Which solvable potential comes closest to the Haken exciton potential?

In the continuum in three dimensions, H = −½∇² + V(r) in atomic units, with V(r) = −(1 + 0.5(e^(−2r) + e^(−4r)))/r. With n radial nodes, bound the levels (n = 0, ℓ = 0), (n = 1, ℓ = 0), (n = 0, ℓ = 2) and (n = 2, ℓ = 0) by pointwise comparison with solvable potentials. Errors, in brackets, are relative to the binding energy.

Bounds are rounded outwards (lower ones down, upper ones up). Errors and the gap come from the printed numbers.

Let U be V plus the centrifugal term. If U − W ≥ c everywhere, min–max puts each level above c plus W's level, and U − W ≤ c puts it below. Each c is proved in interval arithmetic, for rounded parameters. Only some of the forms tried are listed. On each side the last is the best, leaving aside any that barely improves on a simpler one. Errors are measured from the middle of the node count's interval.

For n = 0, ℓ = 0, U = −(1 + 0.5(e^(−2r) + e^(−4r)))/r, and a validated node count gives −0.7902 < E < −0.7901.
- The Kratzer form, W = ½[s(s − 1)/r² − b/r], has the level ½[−b²/(2n + 2s)²]. With s = 0.82 and b = 2.39: W = −0.0738/r² − 1.195/r and U − W ≥ 0, tightest at r ≈ 0.23 and ∞. Adding ½[−(2.39/1.64)²] ≈ −1.0619 gives E ≥ −1.062 (34%).
- The Eckart form, W = ½[s(s − 1)α²/sinh²(αr) − bα coth(αr)], has the level ½[−b²/(2n + 2s)² − α²(n + s)²] if b > 2α(n + s)². With α = 0.98, s = 0.96 and b = 3.35: W = −0.01843968/sinh²(0.98r) − 1.6415 coth(0.98r) and U − W ≥ 1.1166, tightest at r ≈ 1.0. Adding ½[−(3.35/1.92)² − 0.9408²] ≈ −1.9647 gives E ≥ −0.849 (7.4%).
- Coulomb, with s = 1 and b = 2.81: W = −1.405/r and U − W ≤ 0.3591, tightest at r ≈ 0.71. Adding ½[−(2.81/2)²] ≈ −0.9870 gives E ≤ −0.627 (21%).
- Eckart, with α = 0.34, s = 1 and b = 2.96: W = −0.5032 coth(0.34r) and U − W ≤ 0.5088, tightest at r ≈ 0.64 and ∞. Adding ½[−(2.96/2)² − 0.34²] ≈ −1.1530 gives E ≤ −0.644 (18%).
- From above, the search found no gain from moving s away from 1 in the Coulomb form.
The gap is 26%. This is how far the two best curves lie from U:
r | 0.18 | 0.43 | 0.9 | 1.6 | 2.7
probability inside r | 2% | 15% | 50% | 84% | 98%
Eckart, below | 0.026 | 0.079 | 0.004 | 0.039 | 0.171
Eckart, above | 1.122 | 0.068 | 0.031 | 0.133 | 0.186

For n = 1, ℓ = 0, U = −(1 + 0.5(e^(−2r) + e^(−4r)))/r, and a validated node count gives −0.1507 < E < −0.1506.
- Kratzer, with s = 0.7 and b = 2.15: W = −0.105/r² − 1.075/r and U − W ≥ −0.0002, tightest at r ≈ 0.30 and ∞. Adding ½[−(2.15/3.4)²] ≈ −0.1999 gives E ≥ −0.201 (33%).
- Eckart, with α = 0.2, s = 0.85 and b = 2.54: W = −0.00255/sinh²(0.2r) − 0.254 coth(0.2r) and U − W ≥ 0.1347, tightest at r ≈ 4.5. Adding ½[−(2.54/3.7)² − 0.37²] ≈ −0.3041 gives E ≥ −0.170 (13%).
- Coulomb, with s = 1 and b = 2: W = −1/r and U − W ≤ 0, tightest at r = ∞. Adding ½[−(2/4)²] ≈ −0.1250 gives E ≤ −0.125 (17%).

For n = 0, ℓ = 2, U = −(1 + 0.5(e^(−2r) + e^(−4r)))/r + 3/r², and a validated node count gives −0.0555698 < E < −0.0555697.
- Kratzer, with s = 2.94 and b = 1.93: W = 2.8518/r² − 0.965/r and U − W ≥ −0.002067, tightest at r ≈ 8.4. Adding ½[−(1.93/5.88)²] ≈ −0.053868 gives E ≥ −0.05594 (0.67%).
- The oscillator form, W = ½[s(s − 1)/r² + b²r²], has the level ½[b(4n + 2s + 1)]. With s = 3 and b = 0.0229: W = 3/r² + 0.000262205r² and U − W ≤ −0.12096, tightest at r ≈ 12. Adding ½[0.0229·7] ≈ 0.08015 gives E ≤ −0.0408 (27%).
- Coulomb, with s = 3 and b = 2: W = 3/r² − 1/r and U − W ≤ 0, tightest at r = ∞. Adding ½[−(2/6)²] ≈ −0.0555556 gives E ≤ −0.055555 (0.027%).

For n = 2, ℓ = 0, U = −(1 + 0.5(e^(−2r) + e^(−4r)))/r, and a validated node count gives −0.06266 < E < −0.06265.
- Kratzer, with s = 0.63 and b = 2.08: W = −0.11655/r² − 1.04/r and U − W ≥ 0, tightest at r = ∞. Adding ½[−(2.08/5.26)²] ≈ −0.07819 gives E ≥ −0.0782 (25%).
- Eckart, with α = 0.064, s = 0.79 and b = 2.33: W = −0.0003397632/sinh²(0.064r) − 0.07456 coth(0.064r) and U − W ≥ 0.03252, tightest at r ≈ 11. Adding ½[−(2.33/5.58)² − 0.17856²] ≈ −0.103121 gives E ≥ −0.0707 (13%).
- Coulomb, with s = 1 and b = 2: W = −1/r and U − W ≤ 0, tightest at r = ∞. Adding ½[−(2/6)²] ≈ −0.05556 gives E ≤ −0.0555 (11%).

By these comparisons, the step from (n = 2, ℓ = 0) up to (n = 0, ℓ = 2) is between −0.001 and 0.016, which leaves their order open.